Cutting planes from counting electrons and coupling spins: 9 electrons in 7 orbitals of the radical cation of acrylamide

C₃H₅NO⁺, the radical cation of acrylamide (SMILES C=CC(N)=O, with its heavy atoms numbered from the left). Bond lengths in Å: C3–N 1.31; C3–O 1.20; N–H10 1.02. We keep 9 electrons in 7 localized ROHF/6-31G orbitals of the doublet, and freeze the other 28. Filled in the mean field: 1 = sp(O), 2 = σ(N–H10), 3 = π(C3–O), 4 = π(C3–N). Half filled: 5 = p(O). Empty: 6 = π*(N–C3–O), 7 = σ*(N–H10).

H = Σ h_pq E_pq + ½ Σ (pq|rs)(E_pq E_rs − δ_qr E_ps), where E_pq = a_p†a_q + b_p†b_q, and a and b annihilate up and down electrons. Our bounds are for this finite model, defined by these rounded integrals, with h_pq = h_qp, (pq|rs) = (qp|rs) = (rs|pq) and all others zero. Repulsion integrals under 4 were replaced by their mean field. All energies are in millihartree.
h11 = −4835, h22 = −3941, h33 = −4444, h44 = −3535, h55 = −4360, h66 = −3361, h77 = −2773, h12 = −2, h15 = 26, h17 = −25, h25 = −75, h27 = −344, h34 = 13, h36 = −372, h46 = −30, h56 = −30, h57 = 28, h67 = −2
(11|11) = 902, (11|22) = 198, (11|33) = 691, (11|44) = 222, (11|55) = 707, (11|66) = 380, (11|77) = 189, (22|22) = 771, (22|33) = 225, (22|44) = 524, (22|55) = 222, (22|66) = 350, (22|77) = 678, (33|33) = 703, (33|44) = 262, (33|55) = 639, (33|66) = 436, (33|77) = 212, (44|44) = 576, (44|55) = 250, (44|66) = 425, (44|77) = 465, (55|55) = 716, (55|66) = 398, (55|77) = 210, (66|66) = 535, (66|77) = 317, (77|77) = 670
(13|13) = 96, (15|15) = 107, (16|16) = 25, (24|24) = 43, (26|26) = 13, (27|27) = 167, (34|34) = 9, (35|35) = 32, (36|36) = 92, (46|46) = 98, (47|47) = 19, (56|56) = 8, (67|67) = 7
(11|12) = 7, (11|17) = 11, (11|25) = 18, (11|27) = 9, (11|34) = −22, (11|36) = 168, (11|46) = −58, (11|56) = 8, (11|57) = −12, (22|15) = −9, (22|17) = −4, (22|25) = −8, (22|27) = 61, (22|34) = −16, (22|36) = −38, (22|46) = 120, (22|57) = 10, (33|17) = 7, (33|25) = 15, (33|27) = 16, (33|34) = −10, (33|36) = 131, (33|46) = −70, (33|56) = 7, (33|57) = −10, (44|15) = −4, (44|27) = 121, (44|34) = −7, (44|36) = −56, (44|46) = 97, (55|17) = 7, (55|25) = 17, (55|27) = 15, (55|34) = −12, (55|36) = 124, (55|46) = −57, (55|56) = 8, (55|57) = −12, (66|25) = 6, (66|27) = 65, (66|34) = 22, (66|36) = −42, (66|46) = −51, (66|57) = −6, (77|15) = −9, (77|17) = −4, (77|25) = −9, (77|27) = −4, (77|34) = −13, (77|36) = −32, (77|46) = 102, (77|57) = 11
(13|14) = −10, (13|16) = 47, (14|16) = −6, (23|24) = −5, (24|26) = 23, (24|47) = 23, (24|67) = 14, (25|27) = 4, (25|36) = 4, (25|46) = −4, (26|47) = 13, (26|67) = 8, (27|34) = −5, (27|36) = −14, (27|46) = 45, (27|57) = −6, (34|36) = −20, (34|46) = −22, (35|56) = 13, (36|46) = 4, (47|67) = 11

How far can a lower bound on the energy E of the lowest doublet be raised by linear inequalities that can be derived by hand, with no new matrix conditions? The variational 2-RDM (two-electron reduced density matrix) lower bound, or bootstrap, is a semidefinite program. Its unknowns are the one- and two-body moments (expectation values), and it minimizes ⟨H⟩ under conditions that the true state meets. The moments that it finds, the minimizer, need not be those of any state. They can be taken real, and averaged over spin rotations. For an open shell, averaging over rotations makes the program smaller but the bound weaker. We start with the sum rules ⟨N⟩ = 9, ⟨E_pq N⟩ = 9⟨E_pq⟩ and ⟨S²⟩ = ¾, and with ⟨O†O⟩ ≥ 0 for every O that removes two electrons (the P condition), adds two (Q) or moves one (G). At each step we try several further conditions, and keep the cheapest that gains at least three quarters as much as the best.

For orbital 1, say, α1 = a1†a1, β1 = b1†b1, α1′ = 1 − α1, n1 = E11, m1 = 2 − n1, q1 = n1 − 1, S1 is its spin, and s1 and d1 project on single and double occupation. A configuration lists the number of electrons in each orbital. The upper bound comes from a truncated configuration-interaction (CI) trial state, here CI in the configurations 2222100, 2220120, 2022102, 2202120, 2121111 and 2212110, at −23261.664. Its main configurations, with their weights rounded down, are 2222100 97.7%, 2220120 0.71%, 2022102 0.68%, 2202120 0.45%, 2121111 0.19%, 2212110 0.17%. We build several such states with the help of full CI, which is affordable here, and pick one with a small error. Full CI also guides the search, by showing how much is left to gain. Numbers are computed in floating point unless they are called proved. Proved bounds are rounded outwards. Unproved energies and gains can be off by 1 in their last digit, as we round them so that they add up. Working uses the printed numbers, an expectation value given without working uses the unrounded moments, and a 0 may be a small number rounded.

Step 1. P, Q and G give −23271.678, which leaves a gap of 10.014. We show a few of the moments, rounded, in units of 10⁻⁴. We mostly pick ones that differ a lot from the trial state's, or that a test below depends on.
moment | meaning | trial state | minimizer
d6 | π*(N–C3–O) doubly occupied | 117 | 218
q5 | excess electrons in p(O) | 0 | 346
s5 | p(O) singly occupied | 10000 | 9653
m2n7 | holes in σ(N–H10) times electrons in σ*(N–H10) | 293 | 361
m4n7 | holes in π(C3–N) times electrons in σ*(N–H10) | 19 | 194
S4·S7 | spin correlation of π(C3–N) and σ*(N–H10) | 5 | 23
E63 | an electron from π(C3–O) to π*(N–C3–O) | −282 | −527
Against the trial state, the minimizer changes the terms of H that move no electrons by +20.10. Among the others, it saves most on moving an electron from π(C3–O) to π*(N–C3–O) (−6.86), then a pair from π(C3–O) to π*(N–C3–O) (−6.09), then a pair from π(C3–N) to π*(N–C3–O) (−4.11).

To find the numbered tests, we scan thousands of simple inequalities at the minimizer, and pick a few that it breaks, favouring short ones with a large estimated gain.

(1) X = α2′ + β2′ + β4′ − α7 − β7 takes integer values, so X(X − 1) ≥ 0.
⟨½X(X − 1)⟩ = ⟨α7 + β7 + α2′β2′ + α2′β4′ + β2′β4′ − α2′α7 − β2′α7 − α2′β7 − β2′β7 − β4′α7 − β4′β7 + α7β7⟩ = 105 + 105 + 82 + 24 + 8 − 96 − 85 − 85 − 96 − 56 − 41 + 95 = −40, which is impossible. The trial state gives 0.

(2) The spin of π(C3–N) can couple to σ*(N–H10) only while that holds one electron, and S4·S7 is −¾ in a singlet and ¼ in a triplet. So S4·S7 ≤ ¼ s7.
⟨¼ s7 − S4·S7⟩ = ¼(20) − 23 = −18, which is impossible. The trial state gives 0.

(3) The spin of π*(N–C3–O) can't pair fully with π(C3–O) and π(C3–N) at once. They have spin j ≤ 1, and its product with a spin ½ is at least −(j + 1)/2. So S6·(S3 + S4) ≥ −s6.
⟨s6 + S3·S6 + S4·S6⟩ = 48 + (−44) + (−22) = −18, which is impossible. The trial state gives 26.1. Mixing in 18/44.1 ≈ 41% of the trial state would repair it, so alone it can close at most that much of the gap.

A condition's cost is its number of Lagrange multipliers: one for an equation or inequality, and r(r + 1)/2 for each spin block with r rows, which makes 3724 for P, Q and G. Its gain is the rise in the bound when we add it and solve again.
condition | cost | gain
(1) alone | 1 | 0.659
(2) alone | 1 | 0.076
(3) alone | 1 | 0.063
(2) for every choice of orbitals | 42 | 0.111
(1) for every choice of orbitals | 105 | 0.673
(3) for every choice of orbitals | 105 | 0.184
We keep (1) alone, and the gap falls to 9.355.

Step 2.
moment | meaning | trial state | minimizer
d6 | π*(N–C3–O) doubly occupied | 117 | 208
q5 | excess electrons in p(O) | 0 | 343
s5 | p(O) singly occupied | 10000 | 9657
m3n6 | holes in π(C3–O) times electrons in π*(N–C3–O) | 201 | 590
E63 | an electron from π(C3–O) to π*(N–C3–O) | −282 | −519

(4) While π*(N–C3–O) holds one electron, the other orbitals have spin 0 or 1, to make ½ in all. Then S6·S = ½(S² + S6² − (S − S6)²) is ¾ or −¼. So S6·S ≥ −¼ s6.
⟨S6·S⟩ = ⟨¾ s6 + S1·S6 + S2·S6 + S3·S6 + S4·S6 + S5·S6 + S6·S7⟩ = ¾(42) + 0 + 5 + (−47) + (−25) + (−29) + (−8) = −72.5
⟨¼ s6 + S6·S⟩ = ¼(42) + (−72.5) = −62, which is impossible. The trial state gives 8.8.

(5) X = α3′ + α4′ − α6 takes integer values, so X(X − 1) ≥ 0.
⟨½X(X − 1)⟩ = ⟨α6 + α3′α4′ − α3′α6 − α4′α6⟩ = 229 + 72 − 163 − 162 = −24, which is impossible. The trial state gives 5.7. So alone it can close at most 24/29.7 ≈ 81% of the gap.

(6) W = 2 S3·S6 + S4·S6 vanishes unless π*(N–C3–O) has an unpaired electron. If only orbital 3 has one too, W ≥ −3/2, and if only 4 has, W ≥ −¾. If both have, W is ¾ in the quartet and −¾ ± ½√3 in the doublets. So, rounding down, W ≥ −(13/8) s6.
⟨(13/8) s6 + 2 S3·S6 + S4·S6⟩ = (13/8)(42) + 2(−47) + (−25) ≈ −51, which is impossible. The trial state gives 48. So alone it can close at most 51/99 ≈ 52% of the gap.

condition | cost | gain
(4) alone | 1 | 0.360
(5) alone | 1 | 0.401
(6) alone | 1 | 0.141
(4), (5) and (6) | 3 | 0.544
(4) for every choice of orbitals | 7 | 0.363
(5) for every choice of orbitals | 35 | 0.423
(2) for every choice of orbitals | 42 | 0.093
(3) for every choice of orbitals | 105 | 0.223
(6) for every choice of orbitals | 210 | 0.164
We keep (4), (5) and (6), and the gap falls to 8.811.

Step 3.
moment | meaning | trial state | minimizer
q5 | excess electrons in p(O) | 0 | 282
s5 | p(O) singly occupied | 10000 | 9718
m4n7 | holes in π(C3–N) times electrons in σ*(N–H10) | 19 | 158
S2·S6 | spin correlation of σ(N–H10) and π*(N–C3–O) | 5 | 18
E63² | a pair from π(C3–O) to π*(N–C3–O) | −1340 | −1979

(7) The spin of π*(N–C3–O) can couple to σ(N–H10) only while that holds one electron. So S2·S6 ≤ ¼ s2.
⟨¼ s2 − S2·S6⟩ = ¼(30) − 18 = −10.5, which is impossible. The trial state gives 0.

(8) X = α2′ + α4′ − α7 takes integer values, so X(X − 1) ≥ 0.
⟨½X(X − 1)⟩ = ⟨α7 + α2′α4′ − α2′α7 − α4′α7⟩ = 105 + 18 − 94 − 35 = −6, which is impossible. The trial state gives 0.

A triangle inequality says that the probabilities of an occupation pattern on three spin orbitals and of its opposite have a nonnegative sum.
condition | cost | gain
(7) alone | 1 | 0.026
(8) alone | 1 | 0.030
(8) for every choice of orbitals | 35 | 0.030
(7) for every choice of orbitals | 42 | 0.052
(2) for every choice of orbitals | 42 | 0.052
(3) for every choice of orbitals | 105 | 0.031
all triangle inequalities | 728 | 0.106
We keep all triangle inequalities, and the gap falls to 8.705.

Step 4.
moment | meaning | trial state | minimizer
d7 | σ*(N–H10) doubly occupied | 68 | 88
q5 | excess electrons in p(O) | 0 | 286
s5 | p(O) singly occupied | 10000 | 9714
S2·S5 | spin correlation of σ(N–H10) and p(O) | 0 | 24
E63² | a pair from π(C3–O) to π*(N–C3–O) | −1340 | −1971
Against the trial state, the minimizer changes the terms of H that move no electrons by +17.42. Among the others, it saves most on moving a pair from π(C3–O) to π*(N–C3–O) (−5.81), then an electron from π(C3–O) to π*(N–C3–O) (−5.36), then two electrons from σ(N–H10) and π(C3–N) to π*(N–C3–O) and σ*(N–H10) (−2.68).

(9) W = S5·S7 − 3 S4·S7 vanishes unless σ*(N–H10) has an unpaired electron. If only orbital 5 has one too, W ≥ −¾, and if only 4 has, W ≥ −¾. If both have, W is −½ in the quartet and ½ ± ½√13 in the doublets. So, rounding down, W ≥ −(11/8) s7.
⟨(11/8) s7 + S5·S7 − 3 S4·S7⟩ = (11/8)(33) + (−23) − 3(17) ≈ −28.6, which is impossible. The trial state gives 12. So alone it can close at most 28.6/40.6 ≈ 70% of the gap.

(10) The spin of p(O) can couple to σ(N–H10) only while that holds one electron. So S2·S5 ≤ ¼ s2.
⟨¼ s2 − S2·S5⟩ = ¼(35) − 24 = −15.25, which is impossible. The trial state gives 4.8. So alone it can close at most 15.25/20.05 ≈ 76% of the gap.

condition | cost | gain
(9) alone | 1 | 0.022
(10) alone | 1 | 0.009
(10) for every choice of orbitals | 42 | 0.098
(7) for every choice of orbitals | 42 | 0.098
(2) for every choice of orbitals | 42 | 0.098
(9) for every choice of orbitals | 210 | 0.069
We keep (10) for every choice of orbitals, and the gap falls to 8.607.

One more scan finds no promising inequality that differs much from the earlier tests, so we stop.

Erdahl's T1 condition is ⟨O†O + OO†⟩ ≥ 0 for any sum O of products of three annihilators. The three-body terms cancel. T2 is like T1, but for products of a creator followed by two annihilators. T2′ extends T2 by letting each of its two squares add its own single annihilators, on any of the same orbitals, to O.
These four additions cost 774, and close 14% of the gap. Leaving out each addition in turn would lose 0.022, 0.124, 0.152 and 0.098. For comparison, P, Q and G would leave 4.988 with all of T1 at a cost of 6958, or 2.093 with all of T2′ at a cost of 74781. On top of all of T2′, our inequalities would add next to nothing.

For the member of the multiplet with Sz = S, which S₊ annihilates, instead of the average over rotations, P, Q and G alone would cost 10675 and leave an energy gap of 6.461.

For the conditions that we kept, the Lagrange multipliers write H as a constant plus terms with nonnegative expectation values (a sum-of-squares certificate, too long to print). Rounding them and the trial state, checking in exact arithmetic and rounding the result outwards proves −23270.271 ≤ E ≤ −23261.664.
Evaluating the certificate in the trial state shows where the remaining gap is, rounded so as to add up: 0.626 in P, 2.717 in Q, 5.043 in G, 0.117 in (4), (5) and (6), 0.100 in all triangle inequalities and 0.004 in (10) for every choice of orbitals. The other condition has under 0.001. Full CI gives −23263.655, so 1.991 of the gap is the trial state's own error.